Ground-state bootstrap of coupled anharmonic modes

On the whole of ℝ³, with ħ = 1, H = ½(p_x² + p_y² + p_z²) + V and
  V = −x² + 0.5x⁴ + y² + 0.5y⁴ + 0.5z² + 0.5z⁴ + 0.5x²y² − 0.5xyz + 0.5y²z².
Bound the ground energy E₀ on both sides.

Bounds, including derived ones, are rounded outwards (lower ones down, upper ones up). Widths and growth factors come from the printed numbers, and keep two significant digits.

The ground state is invariant under (y, z) → (−y, −z) and (x, z) → (−x, −z). The partial derivatives of V are
  V_x = 2x³ + xy² − 0.5yz − 2x
  V_y = x²y + 2y³ + yz² − 0.5xz + 2y
  V_z = y²z + 2z³ − 0.5xy + z
Stationarity, ⟨[H, O]⟩ = 0, gives
  O = xp_x: ⟨p_x²⟩ = 2⟨x⁴⟩ + ⟨x²y²⟩ − 0.5⟨xyz⟩ − 2⟨x²⟩
  O = yp_y: ⟨p_y²⟩ = ⟨x²y²⟩ + 2⟨y⁴⟩ + ⟨y²z²⟩ − 0.5⟨xyz⟩ + 2⟨y²⟩
  O = zp_z: ⟨p_z²⟩ = ⟨y²z²⟩ + 2⟨z⁴⟩ − 0.5⟨xyz⟩ + ⟨z²⟩
So E₀ = ⟨ε⟩, with ε = 1.5x⁴ + 1.5x²y² + 1.5y⁴ + 1.5y²z² + 1.5z⁴ − 1.25xyz − 2x² + 2y² + z².

Every state has ⟨O†O⟩ ≥ 0, and the ground state also has ⟨O†[H, O]⟩ ≥ 0, as O cannot lower its energy. For O = ∂_x + W, with a polynomial W, these are ⟨P⟩ ≥ 0 and ⟨N⟩ ≥ 0, where
  P = xV_x + W² − W_x, N = ½V_xx − 2WV_x + 0.5|∇W|², and likewise in the other variables.

From below:
  O = ∂_x + 0.5x − 0.1yz: P₁ = 2x⁴ + x²y² + 0.01y²z² − 0.6xyz − 1.75x² − 0.5
  O = ∂_y + 2y − 0.1xz: P₂ = x²y² + 0.01x²z² + 2y⁴ + y²z² − 0.9xyz + 6y² − 2
  O = ∂_z + 1.4z − 0.1xy: P₃ = 0.01x²y² + y²z² + 2z⁴ − 0.78xyz + 2.96z² − 1.4
  ε − 0.5P₁ − 0.5P₂ − 0.5P₃ = 0.5x⁴ + 0.495x²y² − 0.005x²z² + 0.5y⁴ + 0.495y²z² + 0.5z⁴ − 0.11xyz − 1.125x² − y² − 0.48z² + 1.95
This equals 1.1 + Σ vᵀGv, where the positive pivots of G's Gaussian elimination show that it is a sum of squares:
  v = (z², y², x², 1), G = [0.5, 0.2475, −0.0025, −0.271; 0.2475, 0.5, 0.2205, −0.5; −0.0025, 0.2205, 0.5, −0.5625; −0.271, −0.5, −0.5625, 0.85], pivots ≈ 0.50, 0.38, 0.37, 0.019
  v = (xy, z), G = [0.054, −0.055; −0.055, 0.062], pivots ≈ 0.054, 0.0060
Hence E₀ ≥ 1.1.

From above:
  O = ∂_x + 2.4x: N₄ = −9.6x⁴ − 4.8x²y² + 2.4xyz + 12.6x² + 0.5y² + 1.88
  O = ∂_y + 2.4y: N₅ = −4.8x²y² − 9.6y⁴ − 4.8y²z² + 2.4xyz + 0.5x² − 6.6y² + 0.5z² + 3.88
  O = ∂_z + 2.1z: N₆ = −4.2y²z² − 8.4z⁴ + 2.1xyz + 0.5y² − 1.2z² + 2.705
  −ε − 0.16N₄ − 0.21N₅ − 0.26N₆ = 0.036x⁴ + 0.276x²y² + 0.516y⁴ + 0.6y²z² + 0.684z⁴ − 0.184xyz − 0.121x² − 0.824y² − 0.793z² − 1.8189
This equals −2.25 + Σ vᵀGv:
  v = (z², y², x², 1), G = [0.684, 0.3, 0, −0.4355; 0.3, 0.516, 0.078, −0.412; 0, 0.078, 0.036, −0.0605; −0.4355, −0.412, −0.0605, 0.4311], pivots ≈ 0.68, 0.38, 0.020, 0.015
  v = (xy, z), G = [0.12, −0.092; −0.092, 0.078], pivots ≈ 0.12, 0.0075
Hence E₀ ≤ 2.25.

Give weight 1 to x, y and z and weight 2 to each momentum. Both conditions, for all O up to a total weight, and stationarity, for products of two such O, form a semidefinite program in the moments. Its least and greatest ⟨H⟩ bound E₀, and its duals are checked exactly. The width between the bounds is relative to the zero-point energy, E₀ − min V ≈ 2.21.

constraints | free moments | lower | upper | width | seconds
⟨V⟩ with position moments only | 10 | −0.5001 | none | — | 0.05
weight 2, without ⟨O†[H, O]⟩ ≥ 0 | 10 | 1.16 | none | — | 0.06
weight 2 (13 operators) | 13 | 1.16 | 2.21 | 0.48 | 0.07
weight 3 (32 operators) | 35 | 1.699 | 1.84 | 0.064 | 0.2
weight 4 (71 operators) | 71 | 1.71177 | 1.7200 | 0.0037 | 1
weight 5 (140 operators) | 142 | 1.71187726 | 1.711925 | 2.2×10⁻⁵ | 8
weight 6 (259 operators) | 245 | 1.71187797 | 1.71187845 | 2.2×10⁻⁷ | 100

Trial states give E₀ ≤ 1.7160 (Hartree product) and E₀ ≤ 1.71187802 (24 oscillator states a variable). The bootstrap's upper bound passes the first at weight 5.

With constraints left out at weight 4, each bound's distance from the opposite end of the best interval, [1.71187797, 1.71187802], grows by the factor in brackets:

restriction | lower | upper
no product of two momenta | 1.71093 (×8.8) | 1.722 (×1.2)
⟨O†O⟩ only without momenta | 1.39 (×3000) | 1.88 (×21)
⟨O†[H, O]⟩ ≥ 0 only to weight 3, stationarity kept | 1.699 (×120) | 1.84 (×16)
no O of weight 4 acts on x | 1.700 (×110) | 1.83 (×15)
no O of weight 4 acts on z | 1.71115 (×6.7) | 1.730 (×2.2)

The same constraints bound other means. The further columns are uncertified.

mean of | certified at weight 4 | a loose optimum at weight 2, without ⟨O†[H, O]⟩ ≥ 0 | Hartree product state
x² | [0.546, 0.564] | 1.00 | 0.56
y² | [0.24435, 0.24484] | 0.26 | 0.24
z² | [0.29589, 0.29619] | 0.36 | 0.30
x²y² | [0.1274, 0.1316] | 0.26 | 0.14
y²z² | [0.07043, 0.07071] | 0.092 | 0.072
x²z² | [0.1621, 0.1678] | 0.36 | 0.16
x⁴ | [0.739, 0.760] | 1.01 | 0.75
p_x² | [0.508, 0.523] | 0.25 | 0.51

O = x + 0.03yz − 0.09x³ − 0.02xy² has zero mean, ⟨O[H, O]⟩ ≤ 0.3755 and ⟨O²⟩ ≥ 0.4211, so E₁ − E₀ ≤ 0.892 (diagonalization gives 0.857). The variance of z is at least 0.295, so the dipole sum rule makes its polarizability at least 4 × 0.295² ≥ 0.348. The harmonic approximation min V + ½Σω, with min V ≈ −0.5 and ω ≈ 0.94, 1.77, 2, gives 1.855, which is provably too high.